Quantum Max Cut on a graph with 10 vertices and 14 edges

On 10 qubits, hᵢⱼ = (1 − SWAPᵢⱼ)/2 projects on a singlet. Bound the top eigenvalue λ of Σ hᵢⱼ over the 14 edges 1–2, 1–3, 2–3, 2–5, 3–4, 4–5, 4–7, 5–6, 6–7, 6–9, 7–8, 8–9, 8–10, 9–10.

Bounds are rounded outwards (lower ones down, upper ones up). Percentages come from the printed bounds, and the share of λ that the matching achieves is rounded down.

Any state's score bounds λ from below. A maximum cut, {1,3,5,7,9,10} | {2,4,6,8}, misses 1–3, 9–10, and scores 12/2 as a product state. Singlets on the matching 1–3, 2–5, 4–7, 6–9, 8–10 leave 1/4 on the other edges, and score 5 + 9/4 = 7.25.

From above, a star of d edges has Σh ≤ (d+1)/2, so the positive parts of 2⟨h⟩ − 1 form a fractional matching. Its dual, yᵢ + yⱼ ≥ 1 with y = 1/2 on every vertex, gives λ ≤ (14 + 5)/2 = 9.5.

Squares of Hermitian operators are nonnegative, and expand by h² = h and {hᵢⱼ, hᵢₖ} = (hᵢⱼ + hᵢₖ − hⱼₖ)/2. Images are under the 4 symmetries generated by (2 3)(4 5)(6 7)(8 9) and (1 10)(2 8)(3 9)(4 6)(5 7).
  (9 − 7h₂,₅ − 3(h₄,₅ + h₅,₆))² = 81 − 56h₂,₅ − 30(h₄,₅ + h₅,₆) − 10.5(h₂,₄ + h₂,₆) − 4.5h₄,₆, weight 1, 4 images
  (3 − 2(h₁,₂ + h₁,₃ + h₂,₃))² = 9 − 6(h₁,₂ + h₁,₃ + h₂,₃), weight 10, 2 images
The weighted sum is ≥ 0, with constant 4×81 + 2×10×9 = 504. Dropping non-edges, each coefficient of −h should reach 60:
  1–2, 1–3, 8–10, 9–10: 10×6 = 60
  2–3, 8–9: 10×6 = 60
  2–5, 3–4, 6–9, 7–8: 56, short by 4 each
  4–5, 6–7: 2×30 = 60
  4–7, 5–6: 2×30 = 60
Since h ≤ 1, λ ≤ (504 + 16)/60 < 8.6667.

Diagonalization certifies 8.02442 ≤ λ ≤ 8.02443. Measured from the lower end, the stars are 18% off and these squares 8.0%. At level k of a hierarchy, a semidefinite program finds the best sum of squares of degree-k polynomials in Paulis or swaps:
  Pauli level 1 (15 moments): λ ≤ 11.5565, 44% off
  swap level 1 (193 moments): λ ≤ 8.2066, 2.3% off
  Pauli level 2 (193 moments, 0.2 s): λ ≤ 8.1068, 1.0% off
  swap level 1 plus products of two edges (577 moments, 0.6 s): λ ≤ 8.02443, <0.001% off

Uncertified ⟨h⟩ at swap level 1 (in brackets, the top eigenstate), for one edge of each symmetry class: 0.46 (0.43) on 1–2, 0.53 (0.55) on 2–3, 0.74 (0.73) on 2–5, 0.56 (0.57) on 4–5, 0.61 (0.58) on 4–7. The relaxation puts 12.019 on the 36 pairs within {1…9}, where a total spin ≥ 1/2 allows (9 − 1)(9 + 3)/8 = 12. That constraint with its symmetry images gains almost nothing.

Total spin 5 scores 0. For each lower total spin S, the top eigenvalue, and its bound from swap level 1 with ⟨hS²⟩ = S(S+1)⟨h⟩ imposed:
  S = 4, irrep [9,1], dimension 10 − 1 = 9: x/2 ≈ 2.809, where x² − 9x + 19 = 0; bound 2.818
  S = 3, irrep [8,2], dimension 45 − 10 = 35: 5.110; bound 5.284
  S = 2, irrep [7,3], dimension 120 − 45 = 75: 6.826; bound 7.060
  S = 1, irrep [6,4], dimension 210 − 120 = 90: 7.936; bound 8.102
  S = 0, irrep [5,5], dimension 252 − 210 = 42: 8.024; bound 8.191
Only S = 0 and 1 have bounds reaching λ.

By the printed squares alone, the matching achieves 7.25/8.6667 ≥ 83.6% of λ.